Exactly solvable pieces for the spin-1/2 Heisenberg model on the pendant-spin dice lattice, J = (1/2, −3/4, 1)

Spins 1/2 sit on the infinite dice lattice with one extra site hanging from every site. Its 2D cell has six sites (A, B1, B2, C1, C2, D), and B1(1,0) is B1 shifted by (1,0) cells. Each cell's nine bonds form three symmetry classes:
class 1, J₁ = 1/2: A–B1, A–B1(1,0), A–B1(0,1), A–B2, A–B2(−1,0), A–B2(0,−1) (making a connected net)
class 2, J₂ = −3/4: B1–C2, B2–C1 (to the pendant sites, making dimers)
class 3, J₃ = 1: A–D (to the pendant sites, making dimers)
H = Σ J Sᵢ·Sⱼ counts each bond once, with ħ = 1. Bound the ground-state energy per site, e.

Decimal bounds are rounded outwards (lower ones down, upper ones up). Gaps and percentages come from the printed numbers.

Let cₖ be the mean of ⟨S·S⟩ over class k. The classes have 1, 1/3 and 1/6 bonds per site, so e = (1/2)c₁ − (1/4)c₂ + (1/6)c₃. An operator inequality on a small piece, averaged over its symmetry copies, constrains c₁, c₂ and c₃ in any state. Minimizing e under such constraints gives a lower bound. A piece's sites are numbered as listed, and a sum of spins shares its letter with its quantum number.

Single bonds allow −3/4 ≤ c₁, c₂, c₃ ≤ 1/4, so e ≥ −9/16, with the optimum c = (−3/4, 1/4, −3/4).

Stars.
(a) On the four-arm star {A, B1, B2, D, B1(1,0)}, K = S₂+S₃+S₄+S₅ and T = S₁+K give S₁·K = (1/2)T(T+1) − (1/2)K(K+1) − 3/8, with minimum −3/2 at (K, T) = (2, 3/2) (next −1 at (1, 1/2), then 0 at (0, 1/2)). Its bonds 1–2, 1–3, 1–5 (class 1) and 1–4 (class 3) give 3c₁ + c₃ ≥ −3/2, which the last optimum's −3 violates.
By c₂ ≤ 1/4 and (a), e = (1/4)(−c₂) + (1/6)(3c₁ + c₃) ≥ −1/16 − 1/4 = −5/16, now at c = (−1/4, 1/4, −3/4).

Complete multipartite pieces.
(b) On the square {A, A(1,0), B2, B1(1,0)} (opposite corners first), K = S₁+S₂, L = S₃+S₄ and T = K+L give K·L = (1/2)T(T+1) − (1/2)L(L+1) − (1/2)K(K+1), with minimum −2 at (K, L, T) = (1, 1, 0) (next −1 at (1, 1, 1)). Its four bonds of class 1 give 4c₁ ≥ −2, which the last optimum's −1 satisfies.
They gain nothing, as c = (−1/4, 1/4, −3/4) still satisfies the one inequality kept for these pieces.

Trial states give upper bounds.
Put B1, B2, C1, C2 and D down and A up in every cell. Then 6 of 6, 0 of 2 and 1 of 1 bonds are antiparallel, so c = (−1/4, 1/4, −1/4) and e ≤ −11/48 < −0.2291.
On each antiparallel bond, with i up and j down, now apply exp(−2iθ SˣᵢSʸⱼ), and write s = sin θ, u = cos θ. These gates commute, and a partner of spin S shortens a site's mean spin by u^(2S). Summing 2S over a site's partners gives m = 7 (A), 3 (B1, B2), 0 (C1, C2) and 1 (D). With g = uᵐ⁻¹, a gated bond's ⟨S·S⟩ is multiplied by gᵢgⱼ + s(gᵢ + gⱼ), and any other's by u^(2S) for each partner that its ends don't share:
  c₁ = −(1/4)u⁸ − (1/4)su² − (1/4)su⁶
  c₂ = (1/4)u³
  c₃ = −(1/4)u⁶ − (1/4)s − (1/4)su⁶
At s = 0.2, c ≈ (−0.3046, 0.2352, −0.3154) and e ≤ −0.2636.
Or isolate the bond {A, D} and the bonds {B1, C2} and {B2, C1}, repeated in every cell. Rotation-averaged ground states make all other bonds vanish. So e ≤ (−3/4 − 2 × 3/16)/6 = −3/16 = −0.1875.

Each row keeps the pieces above it, except in the last column. Gaps run from the exact fractions above to the −0.2636 of the gated state, relative to its magnitude.
pieces added | inequalities kept for these pieces (the strongest for each left side) | e ≥ | gap | e ≥ from these and single bonds
single bonds | 6 | −0.5625 | 113% | −0.5625
stars | 8 | −0.3125 | 19% | −0.3125
complete multipartite pieces | 1 | −0.3125 | 19% | −0.4375
The last column also rests on:
  for complete multipartite pieces, e = (1/4)(−c₂) + (1/6)c₃ + (1/8)(4c₁) ≥ −1/16 − 1/8 − 1/4 = −7/16
Of the inequalities kept in all rows together, seven aren't printed above, as no bound in the table needs them.

So −0.3125 ≤ e ≤ −0.2636. The gated state leaves slack 0.0148 in c₂ ≤ 1/4 and 0.2708 in (a). Multiplied by 1/4 and 1/6, that is 8% and 92% of the gap of 0.0489. With e ≤ −0.2636, the inequalities above force −0.500 ≤ c₁ ≤ −0.152; c₂ ≥ 0.054.

Varying J₁ alone also uses:
  6c₁ ≥ −2, from equal weights on the six-arm star {A, B1, B2, B1(1,0), B1(0,1), B2(−1,0), B2(0,−1)}
  6c₁ + c₃ ≥ −9/4, from equal weights on the seven-arm star {A, B1, B2, D, B1(1,0), B1(0,1), B2(−1,0), B2(0,−1)}
The bound is then a broken line:
J₁ | optimal c | e ≥
0 to 1 | (−1/4, 1/4, −3/4) | −3/16 − (1/4)J₁
1 to 2 | (−1/3, 1/4, −1/4) | −5/48 − (1/3)J₁